Bottom of the lowest band, from local energies, in a hexagonal lattice with space group P622

A particle in the infinite continuum has H = −∇² + V, where

V = C₁ − 0.3 C₂
C₁ = cos z
C₂ = [cos(3x − 2y) − cos(3x − y) − cos(2x − 3y) + cos(2x + y) + cos(x − 3y) − cos(x + 2y)] sin z

The coordinates are the phases bᵢ·r of the cell's reciprocal basis, so ∇² = ∂x² + ∂x∂y + ∂y² + 1.5∂z², with energies in units of ħ²b₁²/2m. Reciprocal vectors G = (h, j, l) have integer entries, and |G|² = h² + hj + j² + 1.5l². Bound the least energy E₀, which is measured from V's mean.

Bounds are rounded outwards (lower ones down, upper ones up). Percentages come from the printed numbers.

Term by term V ≥ −(1×1 + 0.3×6) = −2.8, and subdividing the cell proves V ≥ v = −1.54. To improve on E₀ ≥ −1.54, write H = (∇ + ∇S)†·(∇ + ∇S) + ε, with S real and periodic. Here ε = V + ∇²S − |∇S|² is the local energy of exp(−S). The first term is nonnegative and annihilates exp(−S), so min ε ≤ E₀ ≤ max ε (Barta).

Build S from C₁ and C₂. Each symmetrized wave C below has −∇²C = tC, so its coefficient in ∇Cᵢ·∇Cⱼ is that in CᵢCⱼ times (tᵢ + tⱼ − t)/2.

wave | t | size at most
C₁ | 1.5 | 1
C₂ | 8.5 | 6
C₃ = cos x + cos y + cos(x − y) | 1 | 3
C₄ = cos(2x − y) + cos(x − 2y) + cos(x + y) | 3 | 3
C₅ = cos 2z | 6 | 1
C₆ = cos(3x − 2y) + cos(3x − y) + cos(2x − 3y) + cos(2x + y) + cos(x − 3y) + cos(x + 2y) | 7 | 6
C₇ = [cos x + cos y + cos(x − y)] cos 2z | 7 | 3
C₈ = [cos(2x − y) + cos(x − 2y) + cos(x + y)] cos 2z | 9 | 3
C₉ = cos(4x − 2y) + cos(2x − 4y) + cos(2x + 2y) | 12 | 3
C₁₀ = [cos(3x − 2y) + cos(3x − y) + cos(2x − 3y) + cos(2x + y) + cos(x − 3y) + cos(x + 2y)] cos 2z | 13 | 6
C₁₁ = [cos(3x − 2y) − cos(3x − y) − cos(2x − 3y) + cos(2x + y) + cos(x − 3y) − cos(x + 2y)] sin 2z | 13 | 6
C₁₂ = cos 4x + cos 4y + cos(4x − 4y) | 16 | 3
C₁₃ = [cos(4x − 2y) + cos(2x − 4y) + cos(2x + 2y)] cos 2z | 18 | 3
C₁₄ = cos(5x − 4y) + cos(5x − y) + cos(4x − 5y) + cos(4x + y) + cos(x − 5y) + cos(x + 4y) | 21 | 6
C₁₅ = [cos 4x + cos 4y + cos(4x − 4y)] cos 2z | 22 | 3
C₁₆ = cos 5x + cos 5y + cos(5x − 5y) | 25 | 3
C₁₇ = cos(6x − 3y) + cos(3x − 6y) + cos(3x + 3y) | 27 | 3
C₁₈ = [cos(5x − 4y) + cos(5x − y) + cos(4x − 5y) + cos(4x + y) + cos(x − 5y) + cos(x + 4y)] cos 2z | 27 | 6
C₁₉ = cos(6x − 4y) + cos(6x − 2y) + cos(4x − 6y) + cos(4x + 2y) + cos(2x − 6y) + cos(2x + 4y) | 28 | 6
C₂₀ = [cos 5x + cos 5y + cos(5x − 5y)] cos 2z | 31 | 3
C₂₁ = [cos(6x − 3y) + cos(3x − 6y) + cos(3x + 3y)] cos 2z | 33 | 3
C₂₂ = [cos(6x − 4y) + cos(6x − 2y) + cos(4x − 6y) + cos(4x + 2y) + cos(2x − 6y) + cos(2x + 4y)] cos 2z | 34 | 6

C₁² = 1/2 + (1/2) C₅, so |∇C₁|² = 3/4 − (3/4) C₅
C₁C₂ = (1/2) C₁₁, so ∇C₁·∇C₂ = −(3/4) C₁₁
C₂² = 3/2 − (1/2) C₃ − (1/2) C₄ − (3/2) C₅ + (1/2) C₆ + (1/2) C₇ + (1/2) C₈ − (1/2) C₉ − (1/2) C₁₀ − (1/2) C₁₂ + (1/2) C₁₃ + (1/2) C₁₄ + (1/2) C₁₅ − (1/2) C₁₆ − (1/2) C₁₇ − (1/2) C₁₈ + (1/4) C₁₉ + (1/2) C₂₀ + (1/2) C₂₁ − (1/4) C₂₂, so |∇C₂|² = 51/4 − 4 C₃ − (7/2) C₄ − (33/4) C₅ + (5/2) C₆ + (5/2) C₇ + 2 C₈ − (5/4) C₉ − C₁₀ − (1/4) C₁₂ − (1/4) C₁₃ − C₁₄ − (5/4) C₁₅ + 2 C₁₆ + (5/2) C₁₇ + (5/2) C₁₈ − (11/8) C₁₉ − (7/2) C₂₀ − 4 C₂₁ + (17/8) C₂₂

For S = s₁C₁ + s₂C₂, ε has mean −0.75 s₁² − 12.75 s₂², and its terms include C₁ times 1 − 1.5 s₁ and C₂ times −0.3 − 8.5 s₂.

The coefficients 2/3 and −3/85 would make ∇²S cancel V. Tuned for a term-by-term estimate, S = 0.39 C₁ − 0.035 C₂ gives
ε = −0.12969375 + 0.415 C₁ − 0.0025 C₂ + 0.0049 C₃ + 0.0042875 C₄ + 0.12418125 C₅ − 0.0030625 C₆ − 0.0030625 C₇ − 0.00245 C₈ + 0.00153125 C₉ + 0.001225 C₁₀ − 0.020475 C₁₁ + 0.00030625 C₁₂ + 0.00030625 C₁₃ + 0.001225 C₁₄ + 0.00153125 C₁₅ − 0.00245 C₁₆ − 0.0030625 C₁₇ − 0.0030625 C₁₈ + 0.001684375 C₁₉ + 0.0042875 C₂₀ + 0.0049 C₂₁ − 0.002603125 C₂₂.
The waves add up to at most 0.8535 in size, so E₀ ≥ −0.984.

Tuned for the true minimum, S = 0.41 C₁ − 0.032 C₂ gives
ε = −0.139131 + 0.385 C₁ − 0.028 C₂ + 0.004096 C₃ + 0.003584 C₄ + 0.134523 C₅ − 0.00256 C₆ − 0.00256 C₇ − 0.002048 C₈ + 0.00128 C₉ + 0.001024 C₁₀ − 0.01968 C₁₁ + 0.000256 C₁₂ + 0.000256 C₁₃ + 0.001024 C₁₄ + 0.00128 C₁₅ − 0.002048 C₁₆ − 0.00256 C₁₇ − 0.00256 C₁₈ + 0.001408 C₁₉ + 0.003584 C₂₀ + 0.004096 C₂₁ − 0.002176 C₂₂.
Subdivision proves −0.442 ≤ ε ≤ 0.40 everywhere.

Since min ε is concave in S, it can be maximized numerically, and then proved by subdivision. The listed waves join S in order of their terms' sizes in the last ε above. The shortfall is measured from the upper end of −0.3000 ≤ E₀ ≤ −0.2999, which Ritz's method and a Schur complement give in 465 fully symmetric functions (the ground state is positive, so it has that symmetry).

waves in S | rounded coefficients of C₁, C₂ | E₀ ≥ | relative shortfall | time
C₁ and C₂ | 0.42, −0.032 | −0.442 | 47% | 0.3 s
+ C₅, C₁₁ | 0.54, −0.034 | −0.369 | 23% | 0.5 s
+ C₆, C₁₈, C₂₂ | 0.54, −0.034 | −0.355 | 18% | 0.8 s
+ C₃, C₄, C₁₉, C₂₀, C₂₁ | 0.55, −0.034 | −0.345 | 15% | 0.9 s
+ C₇, C₈, C₉, C₁₀, C₁₂, C₁₃, C₁₄, C₁₅, C₁₆, C₁₇ | 0.55, −0.035 | −0.331 | 10% | 1.0 s

Add one wave to C₁ and C₂ and optimize again, for six of the 20 others. C₃ with a rounded coefficient of 0.013 gives E₀ ≥ −0.438 (removing 2.8% of the shortfall), C₅ with 0.020 gives −0.383 (42%) and C₂₂ with −0.00035 gives −0.437 (3.5%). C₆, C₁₁ and C₁₈ each remove little or nothing.

Second-order perturbation theory gives −1²×(1/2)/1.5 − 0.3²×(3/2)/8.5 ≈ −0.3492, which is provably too low, by about 16% of |E₀|.